Order of two Bloch levels at Γ in a square lattice with plane group p4gm

A particle in the infinite continuum has H = −∇² + V, with

V = −3 C₁ − C₂ + C₃
C₁ = cos x cos y
C₂ = cos 2x + cos 2y
C₃ = sin 4x sin y − sin x sin 4y

Lengths are in units of a/2π and energies of (2πħ/a)²/2m, for a square of side a. Reciprocal vectors G = (h, j) have integer entries, and |G|² = h² + j².

At Bloch vector k = (0, 0), sector A is odd under (x, y) → (−x + π, y + π) and (−y + π, −x + π). Sector B is even under (x + π, −y + π), and odd under (−x + π, y + π). Bound their lowest levels, E_A and E_B, and Δ = E_B − E_A.

Bounds are rounded outwards (lower ones down, upper ones up). Percentages, and bounds on Δ for this V, come from the printed numbers.

Term by term V ≥ −(3×1 + 1×2 + 1×2) = −7, and subdividing the cell proves V ≥ v = −5.01.

Sector A has symmetrized waves of kinetic energy 1, 5, 9, …, of which ten are needed.

function | kinetic energy t | mean square
f₁ = cos x + cos y | 1 | 1
f₂ = cos 2x cos y + cos x cos 2y | 5 | 1/2
f₃ = cos 3x + cos 3y | 9 | 1
f₄ = sin 3x sin y − sin x sin 3y | 10 | 1/2
f₅ = cos 3x cos 2y + cos 2x cos 3y | 13 | 1/2
f₆ = cos 4x cos y + cos x cos 4y | 17 | 1/2
f₇ = sin 4x sin 2y − sin 2x sin 4y | 20 | 1/2
f₈ = sin 5x sin y − sin x sin 5y | 26 | 1/2
f₉ = sin 5x sin 3y − sin 3x sin 5y | 34 | 1/2
f₁₀ = sin 6x sin 2y − sin 2x sin 6y | 40 | 1/2

C₁f₁ = (1/2) f₁ + (1/2) f₂
C₂f₁ = (1/2) f₁ + f₂ + (1/2) f₃
C₃f₁ = (1/2) f₄ + (1/2) f₇ + (1/2) f₈
Vf₁ = −2 f₁ − 2.5 f₂ − 0.5 f₃ + 0.5 f₄ + 0.5 f₇ + 0.5 f₈
C₁f₂ = (1/4) f₁ + (1/4) f₂ + (1/4) f₃ + (1/4) f₅
C₂f₂ = (1/2) f₁ + (1/2) f₂ + (1/2) f₅ + (1/2) f₆
C₃f₂ = −(1/4) f₄ − (1/4) f₈ + (1/4) f₉ + (1/4) f₁₀
Vf₂ = −1.25 f₁ − 1.25 f₂ − 0.75 f₃ − 0.25 f₄ − 1.25 f₅ − 0.5 f₆ − 0.25 f₈ + 0.25 f₉ + 0.25 f₁₀

So f₁ has energy θ = 1 − 2 = −1, and squared couplings (after normalization) w₂ = 2.5²/2 = 3.125, w₃ = 0.5² = 0.25, w₄ = 0.5²/2 = 0.125, w₇ = 0.5²/2 = 0.125 and w₈ = 0.5²/2 = 0.125. Orthogonal to f₁ and f₂, H ≥ t + v ≥ 9 − 5.01 = 3.99. So E = −1.75 is a lower bound if the Schur complement of H − E on f₁ and f₂ is nonnegative. Each other function lowers that by at most the product of its couplings over t + v − E, which leaves [[a, b], [b, c]], with
a = 0.75 − 0.25/5.74 − 0.125/6.74 − 0.125/16.74 − 0.125/22.74 ≥ 0.674
c = 2.75 − 0.5625/5.74 − 0.03125/6.74 − 0.78125/9.74 − 0.125/13.74 − 0.03125/22.74 − 0.03125/30.74 − 0.03125/36.74 ≥ 2.554
|b| = |−1.25 − 0.375/5.74 + 0.0625/6.74 + 0.0625/22.74| ≤ 1.304
As a > 0 and ac ≥ b², E_A ≥ −1.75. From above, f₁ + u f₂ has energy (−1 − 2.5 u + 1.875 u²)/(1 + 0.5 u²), and u = 0.47 gives E_A ≤ −1.58.

Sector B starts at t = 1, 2, 4, …, of which 17 are needed.

function | t | mean square
g₁ = sin y | 1 | 1/2
g₂ = cos 2x sin y | 5 | 1/4
g₃ = cos x sin 2y | 5 | 1/4
g₄ = sin 2x cos 2y | 8 | 1/4
g₅ = sin 3y | 9 | 1/2
g₆ = sin 3x cos y | 10 | 1/4
g₇ = sin x cos 3y | 10 | 1/4
g₈ = cos 3x sin 2y | 13 | 1/4
g₉ = cos 2x sin 3y | 13 | 1/4
g₁₀ = sin 4x | 16 | 1/2
g₁₁ = cos x sin 4y | 17 | 1/4
g₁₂ = sin 3x cos 3y | 18 | 1/4
g₁₃ = sin 4x cos 2y | 20 | 1/4
g₁₄ = sin 5x cos y | 26 | 1/4
g₁₅ = sin x cos 5y | 26 | 1/4
g₁₆ = sin 5x cos 3y | 34 | 1/4
g₁₇ = sin 2x cos 6y | 40 | 1/4

C₁g₁ = (1/2) g₃
C₂g₁ = −(1/2) g₁ + g₂ + (1/2) g₅
C₃g₁ = −(1/2) g₇ + (1/2) g₁₀ − (1/2) g₁₃ + (1/2) g₁₅
Vg₁ = 0.5 g₁ − g₂ − 1.5 g₃ − 0.5 g₅ − 0.5 g₇ + 0.5 g₁₀ − 0.5 g₁₃ + 0.5 g₁₅
C₁g₃ = (1/4) g₁ + (1/4) g₂ + (1/4) g₅ + (1/4) g₉
C₂g₃ = (1/2) g₃ + (1/2) g₈ + (1/2) g₁₁
C₃g₃ = −(1/4) g₄ + (1/4) g₆ − (1/4) g₁₂ + (1/4) g₁₄ − (1/4) g₁₆ + (1/4) g₁₇
Vg₃ = −0.75 g₁ − 0.75 g₂ − 0.5 g₃ − 0.25 g₄ − 0.75 g₅ + 0.25 g₆ − 0.5 g₈ − 0.75 g₉ − 0.5 g₁₁ − 0.25 g₁₂ + 0.25 g₁₄ − 0.25 g₁₆ + 0.25 g₁₇

Here θ = 1 + 0.5 = 1.5, and w₂ = 1²/2 = 0.5, w₃ = 1.5²/2 = 1.125, w₅ = 0.5² = 0.25, w₇ = 0.5²/2 = 0.125, w₁₀ = 0.5² = 0.25, w₁₃ = 0.5²/2 = 0.125 and w₁₅ = 0.5²/2 = 0.125. Keeping g₁ and g₃, with E = −3.02 below 2 − 5.01:
a = 4.52 − 0.5/3.01 − 0.25/7.01 − 0.125/8.01 − 0.25/14.01 − 0.125/18.01 − 0.125/24.01 ≥ 4.272
c = 3.76 − 0.28125/3.01 − 0.03125/6.01 − 0.5625/7.01 − 0.03125/8.01 − 0.40625/11.01 − 0.125/15.01 − 0.03125/16.01 − 0.03125/24.01 − 0.03125/32.01 − 0.03125/38.01 ≥ 3.526
|b| = |−0.75 − 0.375/3.01 − 0.375/7.01| ≤ 0.929
As a > 0 and ac ≥ b², E_B ≥ −3.02. From above, g₁ + u g₃ has energy (1.5 − 1.5 u + 2.25 u²)/(1 + 0.5 u²), and u = 0.45 gives E_B ≤ 1.17.

So far −1.44 ≤ Δ ≤ 2.92, which leaves the order open. Now let P project on a sector's n functions of least kinetic energy, listed above or not. Ritz's upper bound ignores the rest. Schur's lower bound keeps the couplings to them, but lowers V to −5.01 among them. Aronszajn's lowers W = V + 5.01 ≥ 0 to WP(PWP)⁻¹PW, and also bounds the second level, which Temple's inequality needs.

sector | n | Ritz (upper) | Schur | Aronszajn | Temple | (upper − best lower)/splitting | time
A | 1 | −1.00 | −2.39 | −2.05 | −2.30 | 42% | 3 ms
A | 3 | −1.647 | −1.693 | −1.690 | −1.742 | 1.7% | 3 ms
A | 7 | −1.6766 | −1.6807 | −1.6806 | −1.6938 | 0.16% | 3 ms
A | 16 | −1.679920 | −1.679943 | −1.679943 | −1.680117 | 0.00092% | 3 ms
B | 1 | 1.50 | −3.02 | −3.02 | no bound | 180% | 3 ms
B | 3 | 1.50 | −0.78 | −0.54 | no bound | 81% | 2 ms
B | 7 | 0.895 | 0.790 | 0.796 | −4.495 | 3.9% | 2 ms
B | 17 | 0.8328 | 0.8272 | 0.8273 | 0.4936 | 0.22% | 4 ms
B | 40 | 0.828300 | 0.828283 | 0.828283 | 0.825949 | 0.00068% | 6 ms

Hence 2.508203 ≤ Δ ≤ 2.508243, and A is lower. Among all the levels at this k (uncertified), E_A is band 2 and E_B is shared by bands 3 and 4.

First-order perturbation theory gives Δ = 2.5. Second order gives −1 − 3.125/4 − 0.25/8 − 0.125/9 − 0.125/19 − 0.125/25 ≈ −1.8380 for A, which is provably too low, by about 6.3% of |Δ|. For B it gives 1.5 − 1.625/4 − 0.25/8 − 0.125/9 − 0.25/15 − 0.125/19 − 0.125/25 ≈ 1.0204, which is provably too high, by about 7.7% of |Δ|.

With λV in place of V, the two unrounded second-order sums predict Δ ≈ 2.5 λ + 0.3583 λ².

λ | predicted | certified Δ
−1 | −2.14 | [−2.03, −2.02]
0.25 | 0.647 | [0.642, 0.643]
0.5 | 1.34 | [1.29, 1.30]
1 | 2.86 | [2.50, 2.51]
2 | 6.43 | [4.24, 4.25]
4 | 15.7 | [6.43, 6.44]